Weighted clusters for the spin-1 Heisenberg model on a modulated triangular lattice, J = (1, −1, 1, 0.5)

Spins 1 sit on an infinite triangular lattice with a periodic pattern of couplings. Its 2D cell has four sites (A1 to A4), and A3(1,1) is A3 shifted by (1,1) cells. Each cell's twelve bonds form four classes of equivalent bonds:
class 1, J₁ = 1: A1–A4, A2–A3(1,1) (making dimers)
class 2, J₂ = −1: A1–A2, A1–A2(−1,0), A3–A4, A3–A4(−1,0) (making chains)
class 3, J₃ = 1: A1–A4(−1,0), A2–A3(0,1) (making dimers)
class 4, J₄ = 0.5: A1–A3, A1–A3(0,1), A2–A4, A2–A4(0,1) (making chains)
At these couplings classes 1 and 3 are also equivalent to each other, but only symmetries that keep each class are used.
H = Σ J Sᵢ·Sⱼ counts each bond once, with ħ = 1. Bound the ground-state energy per site, e.

Bounds are rounded outwards (lower ones down, upper ones up), and a tiny safety margin can shift even round values. Gaps and percentages come from the printed numbers.

Let c₁, c₂, c₃, c₄ be the means of ⟨S·S⟩ over each class. Then e = 0.5 c₁ − c₂ + 0.5 c₃ + 0.5 c₄. Adding angular momenta shows −c₂ ≥ −1 on a bond and c₁ + c₃ + c₄ ≥ −4 on a three-arm star (A1, A3, A4, A4(−1,0)). Multiplying by 1 and 0.5 and summing gives e ≥ −3.0000.

Any state bounds e from above. These repeat a unit along the given cell vectors, perhaps with commuting or disjoint gates on top, so that interval arithmetic can evaluate them on the infinite lattice.
optimized unit | repeated by | e ≤
four unentangled spins | (1,0) (0,1) | −2.5 + 10⁻⁶
four spins with 12 commuting gates exp(−iθSᶻSᶻ), one a bond, in local axes | (1,0) (0,1) | −2.6610
two 10-site clusters | (5,0) (0,1) | −2.6176
two 10-site clusters joined by six 3-site gates | (3,−2) (1,1) | −2.6683

For Anderson's cluster bound, spread one cell's total couplings, 2 for c₁, −4 for c₂, 2 for c₃ and 2 for c₄, over the matching terms in a cluster, to make an operator W. Averaged over its symmetry copies, ⟨W⟩ = 4e in the ground state, so e ≥ λ/4 for its lowest eigenvalue λ. The weights can be tuned, and other terms added with weights that cancel over equivalent places, since neither changes that average. These are five of 38 clusters tried with tuned weights, each the best trade-off of bound and simplicity in its size range, except IV, picked as a weaker contrast:
I, A1 with three of its six neighbours: A1, A3, A4(−1,0), A4
II, A1 with five of its six neighbours: A1, A3, A4(−1,0), A2(−1,0), A4, A3(0,1)
III, a triangle with five of its nine neighbours: A1, A3, A4, A2, A4(−1,0), A2(0,−1), A1(1,0), A2(−1,0)
IV, a class-3 bond with six of its eight neighbours: A1, A4(−1,0), A3, A2(−1,0), A4, A1(−1,0), A3(0,1), A2(−1,−1)
V, a class-3 bond with its eight neighbours: A1, A4(−1,0), A3, A2(−1,0), A4, A1(−1,0), A3(0,1), A2(−1,−1), A2, A3(−1,0)

The table has certified lower bounds on e, with the number of free weights in brackets. The gap is from a row's best bound to the best trial state's energy, relative to that energy's magnitude, 2.6683.
cluster | sites | bonds by class | equal weights | tuned weights | added pair terms | added four-site terms | gap | seconds
I | 4 | 1+2+1+1 | −3.0001 | −3.0001 (1) | −3.0001 (2) | none free | 12% | <0.1
II | 6 | 2+3+1+3 | −2.9497 | −2.8928 (5) | −2.8922 (12) | none free | 8.4% | 0.3
III | 8 | 1+5+3+4 | −2.9106 | −2.8397 (9) | −2.8386 (28) | −2.8385 (52) | 6.4% | 5
IV | 8 | 4+4+1+4 | −2.9295 | −2.8922 (3) | −2.8913 (10) | −2.8913 (13) | 8.4% | 0.7
V | 10 | 4+6+3+6 | −2.9121 | −2.8370 (6) | −2.8366 (18) | not run | 6.3% | 23
On V, tuned weights close 31% of the gap from −2.9121 and added pair terms 0.16%.

Number the sites of III from 1 to 8. Each row's terms share its weight evenly.
for | terms | equal weight | mean in a ground state of that W | tuned weight
c₁ | 1–3 | 2 | −1.429 | 2
c₂ | 1–4 | −0.8 | 0.948 | 0
c₂ | 1–8 | −0.8 | 0.931 | −4.47
c₂ | 2–3 | −0.8 | 0.955 | −0.32
c₂ | 2–5 | −0.8 | 0.941 | 0.21
c₂ | 4–7 | −0.8 | 0.999 | 0.58
c₃ | 1–5 | 2/3 | −1.194 | 0.62
c₃ | 2–6 | 2/3 | −1.462 | 0.12
c₃ | 3–7 | 2/3 | −1.147 | 1.26
c₄ | 1–2 | 0.5 | −1.145 | 0.27
c₄ | 3–4 | 0.5 | −1.150 | 1.07
c₄ | 3–6 | 0.5 | −1.109 | 1.01
c₄ | 5–8 | 0.5 | −1.458 | −0.35
Equal weights let c₄ be −1.458 on 5–8 but −1.109 on the equivalent 3–6. Tuning gives these two terms the weights −0.35 and 1.0, and both means become −1.182 in a mixture of the tuned W's lowest states. For total Sᶻ = 1, 2, 3, 4, 5, W's lowest levels are −11.3637, −11.3637, −11.3637, −11.2225, −10.4314, and no other sector goes below the least of them. With these rounded weights, interval Cholesky factorization proves W ≥ −11.3638, so e ≥ −2.8410. The table's −2.8397 comes from a separate certificate, with the weights tuned to seven decimals.

That optimum still tells apart operators that the lattice makes equivalent. Added terms equalize the set below, the best of up to four tried, using two of the 19 further free weights.
added terms | mean beforehand | weight
S·S on 1–7 | 0.995 | 0.669
S·S on 3–5 | 0.986 | −0.592
S·S on 4–8 | 0.984 | −0.077
The 13 earlier weights are now 2, 0.509, −4.55, −0.744, 0.428, 0.357, 0.491, 0.109, 1.4, 0.158, 1.156, 1.036, −0.35. With this rounding, W ≥ −11.3552, so e ≥ −2.8388, a gain of 0.0022. The table's −2.8386 comes from a separate certificate, with all 28 free weights tuned to seven decimals.

The best lower bound is the table's entry for V with added pair terms, whose certificate isn't printed. So −2.8366 ≤ e ≤ −2.6683, which is 0.1683 to 0.3366 below the unentangled state's −2.5. Quantum Monte Carlo on 896 sites at temperature 1/20 gives an uncertified −2.6991 ± 0.0005, 82% of the way from the lower bound to the upper.
uncertified mean | optimum of cluster V | best trial state | difference × coefficient in e
c₁ | −1.2733 | −1.1931 | 0.0401
c₂ | 0.9821 | 0.9449 | 0.0372
c₃ | −1.2653 | −1.1931 | 0.0361
c₄ | −1.1703 | −1.0606 | 0.0549
The last column adds up to 0.1683, which is cluster V's gap.

Retuning cluster III, without added terms, at other values of J₃ gives these bounds, beside its uncertified means:
J₃ | e ≥ | c₁ | c₂ | c₃ | c₄
0.25 | −2.3933 | −1.37 | 0.98 | −1.08 | −1.19
0.5 | −2.5335 | −1.32 | 0.98 | −1.16 | −1.20
0.75 | −2.6830 | −1.29 | 0.98 | −1.23 | −1.20
1.25 | −3.0028 | −1.23 | 0.98 | −1.33 | −1.17
1.5 | −3.1715 | −1.20 | 0.97 | −1.37 | −1.15
2 | −3.5223 | −1.16 | 0.95 | −1.44 | −1.11
Used as a trial state at another J₃, the original ground state has energy e + (0.5 c₃)(J₃ − 1), which can't be below that row's bound. Since e ≤ −2.6683, J₃ = 2 gives c₃ ≥ (−3.5223 + 2.6683)/0.5 ≥ −1.708 and J₃ = 0.25 gives c₃ ≤ (−2.3933 + 2.6683)/(−0.375) ≤ −0.733.